Freezing one spin at a time: a lower bound for a C₁₂H₁₂ hydrocarbon with one pentagon in the Hubbard model

The molecule is C₁₂H₁₂, with the SMILES C=CC=CC(=C)C=C1C=CC=C1. Its 12 carbons, numbered in that order, have one π orbital each, and the 12 bonds are 1–2–3–4–5–6, 7–8–9–10–11–12, 5–7 and 8–12. The Hamiltonian is H = −t Σ hᵢⱼ + U Σ nᵢ↑nᵢ↓, where hᵢⱼ = Σσ (c†ᵢσ cⱼσ + h.c.) hops along a bond. Here t = 1 and U = 3, so energies are in units of t.

We bound E₀, the lowest energy of this finite lattice model with 12 π electrons, from below using only 12×12 matrices.

Bounds are rounded outwards (lower ones down, upper ones up), unless marked “about”. Gaps and percentages come from the printed numbers.

The Hückel levels are −2.207, −1.874, −1.438, −0.886, −0.618, −0.462, 0.159, 0.523, 1.348, 1.618, 1.736 and 2.102, so 12 free electrons close a shell below a gap of 0.621. Minimizing the one-body part and the interaction separately gives about −14.97. From above, the best determinant found, which breaks spin symmetry with |n↑ − n↓| up to 0.81, gives −6.712 and a Lanczos vector of spin 0 over 853,776 determinants gives E₀ ≤ −8.088, a correlation energy of 1.376.

Every multiplet has a state with six electrons of each spin. Write H = H↑ + H↓, where H↑ has the up spins' one-body terms and half of the interaction. The down electrons don't move in H↑ (a Falicov–Kimball model), so its minimum is found by freezing them on six atoms, raising those by 1.5, and filling the lowest six levels. H↓ has the same minimum. There are 924 patterns, in 560 symmetry classes, and all were bounded in interval arithmetic in 0.04 s. These are the lowest eight and the highest two. A bond is cut if just one of its ends holds a frozen electron.

frozen on | equivalent patterns | bonds cut | moving electrons there | energy ≥
{2, 4, 6, 7, 9, 11} | 2 | 11 | 1.36 | −4.4806
{2, 4, 6, 7, 9, 12} | 1 | 11 | 1.38 | −4.4494
{1, 3, 6, 7, 9, 11} | 2 | 10 | 1.43 | −4.3641
{1, 3, 5, 7, 9, 11} | 2 | 10 | 1.41 | −4.3590
{2, 4, 6, 7, 8, 10} | 2 | 10 | 1.46 | −4.3584
{1, 3, 5, 8, 9, 11} | 2 | 11 | 1.29 | −4.3501
{1, 4, 6, 7, 9, 11} | 2 | 10 | 1.45 | −4.3383
{1, 3, 6, 7, 9, 12} | 1 | 10 | 1.44 | −4.3344
{7, 8, 9, 10, 11, 12} | 1 | 1 | 1.91 | −3.4186
{6, 8, 9, 10, 11, 12} | 1 | 2 | 1.64 | −3.3945

With {2, 4, 6, 7, 9, 11} frozen, the filled levels are −1.728, −1.293, −0.866, −0.536, −0.165 and 0.107, and the next is 1.551. No pattern cuts more than its 11 bonds. Before rounding, the filled levels add up to the table's first energy, so E₀ ≥ 2×(−4.4806) = −8.9612. That closes 87% of the distance from −14.97 to the upper bound and leaves 63% of the correlation energy.

Nothing yet makes the frozen and the moving electrons share one density, as the two spins do at Sᶻ = 0 in any multiplet. Adding Σ wᵢ(nᵢ↑ − nᵢ↓) to H↑ and subtracting it from H↓ leaves H unchanged, and keeps the halves mirror images. A moving electron now pays wᵢ and a frozen one −wᵢ. The table gives mean densities per spin and atom for the pattern above, each rounded on its own, and tuned values of w, with w₁ = 0.

equivalent atoms | frozen | moving | trial state | w
1 | 0 | 0.84 | 0.50 | 0
2 | 1 | 0.25 | 0.50 | 0.01
3 | 0 | 0.78 | 0.50 | 0
4 | 1 | 0.21 | 0.50 | 0.02
5 | 0 | 0.72 | 0.49 | 0
6 | 1 | 0.13 | 0.49 | 0.02
7 | 1 | 0.20 | 0.47 | −0.03
8 | 0 | 0.73 | 0.49 | 0.08
9, 12 | 1/2 | 0.54 | 0.52 | 0.23
10, 11 | 1/2 | 0.54 | 0.51 | 0.25

lowest patterns now | bonds cut | filled levels' sum ≥ | Σw over the pattern | energy ≥
{1, 3, 5, 9, 10, 12} | 10 | −3.7006 | 0.71 | −4.4106
{1, 3, 5, 8, 9, 11} | 11 | −3.8489 | 0.56 | −4.4089
{1, 3, 5, 8, 10, 11} | 11 | −3.8272 | 0.58 | −4.4072
{2, 4, 6, 7, 9, 11} | 11 | −3.9071 | 0.5 | −4.4071
{2, 4, 9, 10, 11, 12} | 6 | −3.4156 | 0.99 | −4.4056
{2, 8, 9, 10, 11, 12} | 3 | −3.3501 | 1.05 | −4.4001

So E₀ ≥ 2×(−4.4106) = −8.8212, and the gap shrinks by 16%, to 53% of the correlation energy. For other U and electron numbers N the same steps give:

U | N | a lowest pattern at w = 0 | bonds cut | E₀ ≥ | with tuned w | E₀ ≤ (determinant)
−4 | 12 | {1, 3, 5, 8, 9, 11} | 11 | −31.744 | −31.641 | −29.287
0.5 | 12 | {2, 4, 5, 6, 7, 9} | 6 | −13.638 | −13.550 | −13.452
2 | 12 | {2, 4, 6, 7, 9, 11} | 11 | −10.500 | −10.314 | −8.977
4 | 12 | {2, 4, 6, 7, 9, 11} | 11 | −7.744 | −7.646 | −5.241
8 | 12 | {2, 4, 6, 7, 9, 11} | 11 | −4.831 | −4.822 | −2.718
16 | 12 | {2, 4, 6, 7, 9, 11} | 11 | −2.646 | −2.644 | −1.370
3 | 10 | {1, 3, 4, 6, 7} | 6 | −11.037 | −10.195 | −8.314
3 | 14 | {1, 2, 3, 5, 8, 10, 11} | 9 | −4.862 | −4.405 | −2.775